Frustrating spins 1 on a triangle of triangles

All 9 sites have spin s = 1. H = Σ J Sᵢ·Sⱼ over 12 bonds:
J = 4 on 1–9, 3–4, 6–7
J = 1 on 1–2, 1–3, 4–5, 4–6, 7–8, 7–9
J = x on 2–3, 5–6, 8–9
As x rises from 0, bound the first point x* at which the ground state's total spin changes.

Bounds are rounded outwards (lower ones down, upper ones up), and the intercepts and slopes of the states' lines are rounded up. Percentages come from the printed bounds.

Write H = A + xB. For x ≤ 0, Lieb–Mattis applies to the sublattices {1,4,7} and {2,3,5,6,8,9}, of spins 3×1 = 3 and 6×1 = 6, so S = 3. Let E be the lowest energy with S = 3, and F that of the other 9 sectors. Certified diagonalization (0.8 s) gives, at x = 0:
S | multiplets | energy ≥ | slope ⟨B⟩ ≤
0 | 232 | −25.297 | −0.664
1 | 603 | −25.451 | −0.166
2 | 750 | −25.732 | 0.715
3 | 672 | −26.082 | 1.767
4 | 468 | −22.197 | 1.699
5 | 258 | −17.067 | 1.787
6 | 111 | −10.802 | 1.905
The 3 sectors left out have energy ≥ −2.290.

Split B into solvable pieces:
  S₂·S₃ ≥ −1×(1 + 1) = −2; likewise S₅·S₆ and S₈·S₉
So B ≥ −3×2 = −6. By Weyl, F ≥ −25.732 − 6x while E's state at x = 0 gives E ≤ −26.081 + 1.767x, so x* ≥ 0.349/7.767 ≥ 0.0449.

E and F are concave, so they lie above their chords and below their states' lines ⟨A⟩ + x⟨B⟩. The spin holds while one of E's lines is under F's chords, and has changed once one of F's lines is under E's chords. A coarse scan first finds the spin changed at x = 0.5, so start there.
x = 0.5: E ≥ −25.363 with line −25.867 + 1.01x, and F ≥ −25.817 (S = 0) with line −25.109 − 1.414x.
  −26.081 + 1.767x minus F's chord is −0.349 at 0 and 0.6195 at 0.5, so x* ≥ 0.5×0.349/0.9685 ≥ 0.18.
  −25.109 − 1.414x minus E's chord is 0.973 at 0 and −0.453 at 0.5, so x* ≤ 0.5×0.973/1.426 ≤ 0.35.
x = 0.3: E ≥ −25.605 with line −26.019 + 1.385x, and F ≥ −25.589 (S = 2) with line −25.654 + 0.221x.
  [0, 0.3] is safe: at worst, at 0.3, −25.603 < −25.589.
  −26.019 + 1.385x minus F's chord is −0.0145 at 0.3 and 0.4905 at 0.5, so x* ≥ 0.3 + 0.2×0.0145/0.505 ≥ 0.305.
  −25.654 + 0.221x minus E's chord is 0.0173 at 0.3 and −0.1805 at 0.5, so x* ≤ 0.3 + 0.2×0.0173/0.1978 ≤ 0.318.
x = 0.32: E ≥ −25.577 with line −26.0098 + 1.3527x, and F ≥ −25.5862 (S = 0) with line −25.2194 − 1.1457x.
  −26.0098 + 1.3527x minus F's chord is −0.01499 at 0.3 and 0.009264 at 0.32, so x* ≥ 0.3 + 0.02×0.01499/0.024254 ≥ 0.3123.
  −25.654 + 0.221x minus E's chord is 0.0173 at 0.3 and −0.00628 at 0.32, so x* ≤ 0.3 + 0.02×0.0173/0.02358 ≤ 0.3147.
x = 0.314: E ≥ −25.5852 with line −26.0129 + 1.3625x, and F ≥ −25.5859 (S = 2) with line −25.6468 + 0.1945x.
  −26.0129 + 1.3625x minus F's chord is −0.01515 at 0.3 and 0.000825 at 0.314, so x* ≥ 0.3 + 0.014×0.01515/0.015975 ≥ 0.3132.
  −25.6468 + 0.1945x minus E's chord is 0.01655 at 0.3 and −0.000527 at 0.314, so x* ≤ 0.3 + 0.014×0.01655/0.017077 ≤ 0.3136.

So 0.3132 ≤ x* ≤ 0.3136. The width is 0.13% of the lower end, and Weyl's bound reached 14% of that end. To first order in x, S = 0 would cross at (−25.297 + 26.082)/(1.767 + 0.664) ≈ 0.323. Classical spins start to cant near 0.500. Further diagonalization finds a ground state with S = 2 at x = 0.315; S = 0 at x = 0.5, 1, 1.5, 2, 3, 5 and 10.